The band edge of a layered potential

(a) A particle on the line has H = −d²/dx² + V (ħ²/2m = 1). V is periodic, and each period has layers of widths w = (1/2, 1, 1/4, 1/2) and heights h = (0, 2, 1, 16). Enclose the bottom E₀ of the spectrum.
(b) As in (a), with h = (0, 2, 3, 16).
(c) As in (a), with h = (0, 2, 8, 16).

Bounds are rounded outwards (lower ones down, upper ones up), the free gap is rounded down, and the rank-one test's sum is rounded up. Percentages come from the rounded numbers as printed.

(a) The bottom belongs to a periodic function, and H ≥ V + W′ − W² for any W. The mean of V is μ = (2 + 1/4 + 8)/(9/4) = 41/9, an upper bound. With W′ = μ − V, W passes the interfaces at 0, 41/18, 29/6, 103/18, 0 plus a constant, so centring it gives E₀ ≥ 41/9 − (103/36)² = −4705/1296 > −3.631, no better than min V.

On one period −d²/dx² ≥ Δ(1 − |1⟩⟨1|), with Δ ≤ 4π²/(Σw)², the free gap, and |1⟩ the normalized constant. By Cauchy–Schwarz, H ≥ E if E < Δ and Σw/(h + Δ − E) ≤ Σw/Δ. Here 64π²/81 > 15/2 = Δ, and E = 9/4 passes the rank-one test: 2/21 + 4/29 + 1/25 + 2/85 ≤ 0.2967 ≤ 3/10. So E₀ ≥ 9/4 = 2.25.

For an upper bound let g be periodic with mean zero and g″ = V − μ, so that ∫Vg = −∫g′². At depth t in each layer, the first-order correction is
  g = −107/216 + 55t/18 − 41t²/18: ∫g′² = 3991/1944, ∫g² = 2191/51840
  g = 25/54 + 7t/9 − 23t²/18: ∫g′² = 193/243, ∫g² = 1027/4860
  g = −1/27 − 16t/9 − 16t²/9: ∫g′² = 304/243, ∫g² = 23/810
  g = −16/27 − 8t/3 + 103t²/18: ∫g′² = 2689/1944, ∫g² = 48547/155520
In all ∫g′² = 148/27, ∫g² = 385/648 and ∫(V − μ)g² = 19967/7290. So 1 + (2/3)g gives E₀ ≤ 41/9 + (−1184/243 + 39934/32805)/(9/4 + 385/1458) < 3.102.

So 2.250 ≤ E₀ ≤ 3.102, a gap of 58% of the depth below V's mean (1.48). Numerically (uncertified) E₀ ≈ 3.0764. On the same scale the lower bounds −3.631 and 2.250 miss it by 453% and 56%, and the upper bounds 4.556 and 3.102 by 100% and 1.7%.

(b) The mean of V is μ = (2 + 3/4 + 8)/(9/4) = 43/9, an upper bound. With W′ = μ − V, W passes the interfaces at 0, 43/18, 31/6, 101/18, 0 plus a constant, so centring it gives E₀ ≥ 43/9 − (101/36)² = −4009/1296 > −3.10, no better than min V.

Here 64π²/81 > 15/2 = Δ, and E = 5/2 passes the rank-one test: 1/10 + 1/7 + 1/32 + 1/42 ≤ 0.298 ≤ 3/10. So E₀ ≥ 5/2 = 2.5.

At depth t in each layer, the first-order correction is
  g = −103/216 + 19t/6 − 43t²/18: ∫g′² = 4243/1944, ∫g² = 833/17280
  g = 55/108 + 7t/9 − 25t²/18: ∫g′² = 247/243, ∫g² = 899/3888
  g = −11/108 − 2t − 8t²/9: ∫g′² = 301/243, ∫g² = 3167/77760
  g = −71/108 − 22t/9 + 101t²/18: ∫g′² = 2677/1944, ∫g² = 16981/51840
In all ∫g′² = 157/27, ∫g² = 16789/25920 and ∫(V − μ)g² = 19909/7290. So 1 + (2/3)g gives E₀ ≤ 43/9 + (−1256/243 + 39818/32805)/(9/4 + 16789/58320) < 3.22.

So 2.50 ≤ E₀ ≤ 3.22, a gap of 45% of the depth below V's mean (1.59). Numerically (uncertified) E₀ ≈ 3.190. On the same scale the lower bounds −3.10 and 2.50 miss it by 396% and 43%, and the upper bounds 4.78 and 3.22 by 100% and 1.9%.

(c) The mean of V is μ = (2 + 2 + 8)/(9/4) = 16/3, an upper bound. With W′ = μ − V, W passes the interfaces at 0, 8/3, 6, 16/3, 0 plus a constant, so centring it gives E₀ ≥ 16/3 − 3² = −11/3 > −3.667, no better than min V.

Here 64π²/81 > 15/2 = Δ, and E = 8/3 passes the rank-one test: 3/29 + 6/41 + 3/154 + 3/125 ≤ 0.2933 ≤ 3/10. So E₀ ≥ 8/3 > 2.666.

At depth t in each layer, the first-order correction is
  g = −31/72 + 31t/9 − 8t²/3: ∫g′² = 409/162, ∫g² = 10787/155520
  g = 5/8 + 7t/9 − 5t²/3: ∫g′² = 139/81, ∫g² = 4531/15552
  g = −19/72 − 23t/9 + 4t²/3: ∫g′² = 403/324, ∫g² = 26003/311040
  g = −59/72 − 17t/9 + 16t²/3: ∫g′² = 241/162, ∫g² = 57563/155520
In all ∫g′² = 251/36, ∫g² = 28147/34560 and ∫(V − μ)g² = 9169/3240. So 1 + (2/3)g gives E₀ ≤ 16/3 + (−502/81 + 9169/7290)/(9/4 + 28147/77760) < 3.443.

So 2.666 ≤ E₀ ≤ 3.443, a gap of 40% of the depth below V's mean (1.93). Numerically (uncertified) E₀ ≈ 3.4042. On the same scale the lower bounds −3.667 and 2.666 miss it by 366% and 38%, and the upper bounds 5.334 and 3.443 by 100% and 2.0%.